Charge transfer with four strictly correlated electrons on 10 sites of a triangular lattice

A finite lattice model has four electrons, at most one per site. Along two unit vectors at 60°, the sites are A (0,0), B (1,0), C (0,1), D (6,0), E (7,0), F (8,0), G (5,1), H (6,1), J (7,1), K (5,2):

  A B         D E F
   C         G H J
              K

The Coulomb pair energy 100/r is rounded to w = 100, 58, 50, 38, 22, 20, 19, 18, 17, 16, 15, 14, 13, 13 at squared distances r² = 1, 3, 4, 7, 21, 25, 28, 31, 36, 39, 43, 49, 57, 64. For 0 ≤ x ≤ 0.6 the mean occupations are ρ = A x, B x, C x, D 0.5, E 0.7 − x, F 0.8 − x, G 0.6 − x, H 0.5, J 0.5, K 0.4. A plan is a mixture of configurations (lists of occupied sites) with these means, and V(x) is the least mean repulsion of any plan.

The pair energies are
    B   C  D   E   F   G   H   J   K
A 100 100 17  14  13  18  15  13  16
B     100 20  17  14  22  18  15  19
C         18  15  13  20  17  14  18
D            100  50 100 100  58  58
E                100  58 100 100  50
F                     38  58 100  38
G                        100  50 100
H                            100 100
J                                 58

Lower bounds. For a potential u on the sites, let c be the least of repulsion minus summed u over the 210 configurations. Averaging over a plan gives V(x) ≥ c + Σ u_i ρ_i(x), a line of slope u_A + u_B + u_C − u_E − u_F − u_G. Each u below is optimal at the stated x, and a configuration that attains c is in brackets.
1. At x = 0, u = (0, 9, 4, 205, 221, 159, 187, 229, 187, 153) has c = 253 − 595 = −342 (AEGJ) and Σuρ = 765.8 − 554x, so V ≥ 423.8 − 554x.
2. At x = 0.6, u = (47, 53, 50, 53, 40, 0, 49, 92, 44, 51) has c = 270 − 245 = 25 (ABDH) and Σuρ = 172.3 + 61x, so V ≥ 197.3 + 61x.
3. Lines 1 and 2 cross at x ≈ 0.37, where u = (0, 8, 4, 44, 75, 28, 33, 92, 57, 31) has c = 220 − 132 = 88 (ADJK) and Σuρ = 203.6 − 124x, so V ≥ 291.6 − 124x.
4. Lines 1 and 3 cross at x ≈ 0.31, where u = (0, 8, 4, 165, 196, 140, 154, 213, 169, 152) has c = 220 − 486 = −266 (ADJK) and Σuρ = 675.9 − 478x, so V ≥ 409.9 − 478x.
5. Lines 2 and 3 cross at x ≈ 0.51, where u = (18, 24, 21, 53, 47, 0, 49, 92, 44, 22) has c = 270 − 187 = 83 (ABDH) and Σuρ = 165.6 − 33x, so V ≥ 248.6 − 33x.
6. Lines 1 and 4 cross at x ≈ 0.18, where u = (0, 9, 4, 179, 221, 159, 161, 229, 187, 153) has c = 253 − 569 = −316 (AEGJ) and Σuρ = 737.2 − 528x, so V ≥ 421.2 − 528x.
7. Lines 3 and 4 cross at x ≈ 0.33, where u = (0, 8, 4, 53, 84, 28, 42, 101, 57, 40) has c = 220 − 150 = 70 (ADJK) and Σuρ = 227.9 − 142x, so V ≥ 297.9 − 142x.
8. Lines 3 and 5 cross at x ≈ 0.47, where u = (0, 8, 4, 44, 50, 3, 34, 69, 33, 7) has c = 220 − 84 = 136 (ADJK) and Σuρ = 133.6 − 75x, so V ≥ 269.6 − 75x.
9. Lines 2 and 5 cross at x ≈ 0.55, where u = (40, 46, 43, 53, 47, 0, 49, 92, 44, 44) has c = 270 − 231 = 39 (ABDH) and Σuρ = 174.4 + 33x, so V ≥ 213.4 + 33x.
10. Lines 4 and 6 cross at x ≈ 0.23, where u = (0, 8, 4, 165, 207, 153, 154, 216, 174, 152) has c = 253 − 535 = −282 (AEGJ) and Σuρ = 698 − 502x, so V ≥ 416 − 502x.
11. Lines 3 and 8 cross at x ≈ 0.45, where u = (0, 8, 4, 44, 74, 27, 34, 92, 56, 31) has c = 220 − 131 = 89 (ADJK) and Σuρ = 202.2 − 123x, so V ≥ 291.2 − 123x.
12. Lines 4 and 10 cross at x ≈ 0.25, where u = (0, 8, 4, 165, 196, 142, 154, 213, 171, 152) has c = 220 − 488 = −268 (ADJK) and Σuρ = 678.5 − 480x, so V ≥ 410.5 − 480x.

Upper bounds. At both ends, and wherever the highest line changes, a plan attains it:
x = 0: 0.5 EFGH + 0.2 DEJK + 0.2 DFJK + 0.1 DFGJ costs 0.5·454 + 0.2·424 + 0.2·362 + 0.1·396 = 423.8.
Lines 1 and 6, x = 2.6/26 = 0.1: 0.3 EFGH + 0.2 DFJK + 0.1 AEGJ + 0.1 BDFH + 0.1 CEGJ + 0.1 DEJK + 0.1 DFHK costs 0.3·454 + 0.2·362 + 0.1·253 + 0.1·260 + 0.1·257 + 0.1·424 + 0.1·404 = 368.4.
Lines 6 and 10, x = 5.2/26 = 0.2: 0.2 AEGJ + 0.2 BDFH + 0.2 CEGJ + 0.2 DFHK + 0.1 DFJK + 0.1 EFHK costs 0.2·253 + 0.2·260 + 0.2·257 + 0.2·404 + 0.1·362 + 0.1·446 = 315.6.
Lines 10 and 12, x = 5.5/22 = 0.25: 0.25 AEGJ + 0.2 BDFH + 0.2 DFHK + 0.1 CEGJ + 0.1 CEJK + 0.05 BFHK + 0.05 CDFH + 0.05 DFJK costs 0.25·253 + 0.2·260 + 0.2·404 + 0.1·257 + 0.1·255 + 0.05·247 + 0.05·256 + 0.05·362 = 290.5.
Lines 12 and 4, x = 0.6/2 = 0.3: 0.2 AEGJ + 0.2 BDFH + 0.1 ADJK + 0.1 BFHK + 0.1 CDFH + 0.1 CEGJ + 0.1 CEJK + 0.1 DFHK costs 0.2·253 + 0.2·260 + 0.1·220 + 0.1·247 + 0.1·256 + 0.1·257 + 0.1·255 + 0.1·404 = 266.5.
Lines 4 and 7, x = 112/336 = 1/3: 0.2 BDFH + 1/6 ADJK + 2/15 AEGJ + 2/15 BFHK + 2/15 CDFH + 2/15 CEGJ + 1/15 CEJK + 1/30 AEHK costs 0.2·260 + (1/6)·220 + (2/15)·253 + (2/15)·247 + (2/15)·256 + (2/15)·257 + (1/15)·255 + (1/30)·295 = 7517/30.
Lines 7 and 3, x = 6.3/18 = 0.35: 0.2 ADJK + 0.15 AEGJ + 0.15 BDFH + 0.15 BFHK + 0.15 CDFH + 0.1 CEGJ + 0.05 BCEH + 0.05 CEJK costs 0.2·220 + 0.15·253 + 0.15·260 + 0.15·247 + 0.15·256 + 0.1·257 + 0.05·267 + 0.05·255 = 248.2.
Lines 3 and 11, x = 0.4: 0.3 ADJK + 0.1 AEGJ + 0.1 BCEH + 0.1 BCFH + 0.1 BDFH + 0.1 BFHK + 0.1 CDFH + 0.1 CEGJ costs 0.3·220 + 0.1·253 + 0.1·267 + 0.1·220 + 0.1·260 + 0.1·247 + 0.1·256 + 0.1·257 = 242.
Lines 11 and 8, x = 21.6/48 = 0.45: 0.4 ADJK + 0.2 BCFH + 0.15 BCEH + 0.1 BDFH + 0.05 AEGJ + 0.05 CEGJ + 0.05 CFGH costs 0.4·220 + 0.2·220 + 0.15·267 + 0.1·260 + 0.05·253 + 0.05·257 + 0.05·246 = 235.85.
Lines 8 and 5, x = 21/42 = 0.5: 0.4 ADJK + 0.2 BCEH + 0.2 BCFH + 0.1 AFGH + 0.1 BCDJ costs 0.4·220 + 0.2·267 + 0.2·220 + 0.1·242 + 0.1·225 = 232.1.
Lines 5 and 9, x = 35.2/66 = 8/15: 0.4 ADJK + 4/15 BCFH + 1/15 ABEH + 1/15 ACEH + 1/15 BCDH + 1/15 BCGJ + 1/30 BCDJ + 1/30 BCEH costs 0.4·220 + (4/15)·220 + (1/15)·264 + (1/15)·261 + (1/15)·273 + (1/15)·221 + (1/30)·225 + (1/30)·267 = 231.
Lines 9 and 2, x = 16.1/28 = 0.575: 0.275 ADJK + 0.225 BCFH + 0.15 ACDH + 0.125 ABHJ + 0.125 BCEK + 0.075 BCDJ + 0.025 ABGJ costs 0.275·220 + 0.225·220 + 0.15·267 + 0.125·261 + 0.125·219 + 0.075·225 + 0.025·218 = 232.375.
x = 0.6: 0.2 ADJK + 0.2 BCDJ + 0.2 BCFH + 0.1 ABHJ + 0.1 ABHK + 0.1 ACDH + 0.1 ACEK costs 0.2·220 + 0.2·225 + 0.2·220 + 0.1·261 + 0.1·268 + 0.1·267 + 0.1·213 = 233.9.
Mixing neighbouring plans attains it in between, so V is exact throughout. Its greatest sag below its end-to-end chord is 67.73, and relative to that the largest gap was 39% with 2 lines, 14% with 3, 5.0% with 4, 3.2% with 5, 1.7% with 6 or 7, 1.2% with 8, 1.0% with 9 and 0.14% with 10 or 11.

At a kink two potentials are optimal, so their difference stops a combination of counts n from fluctuating:
x | slope | in every optimal plan
0.1 | −554 → −528 | n(DG) = 1
0.2 | −528 → −502 | 14n(AC) + 13n(BK) + 8n(F) + 7n(G) + n(HJ) = 22, and also n(DE) = 1
0.25 | −502 → −480 | 11n(EF) + 3n(HJ) = 14
0.3 | −480 → −478 | n(FJ) = 1
1/3 | −478 → −142 | n(ABC) = 1
0.35 | −142 → −124 | n(ABCFJ) = 2
0.4 | −124 → −123 | n(G) − n(EFJ) = −1
0.45 | −123 → −75 | 24n(EFK) + 23n(HJ) = 47
0.5 | −75 → −33 | 26n(H) + 21n(A) + 20n(C) + 19n(B) + 18n(GK) + 14n(J) + 12n(D) = 65, and also n(AB) = 1
8/15 | −33 → 33 | n(ABCK) = 2
0.575 | 33 → 61 | n(ABCK) − n(E) = 2
For any bias b between −478 and −142, V(x) − bx is least at x = 1/3.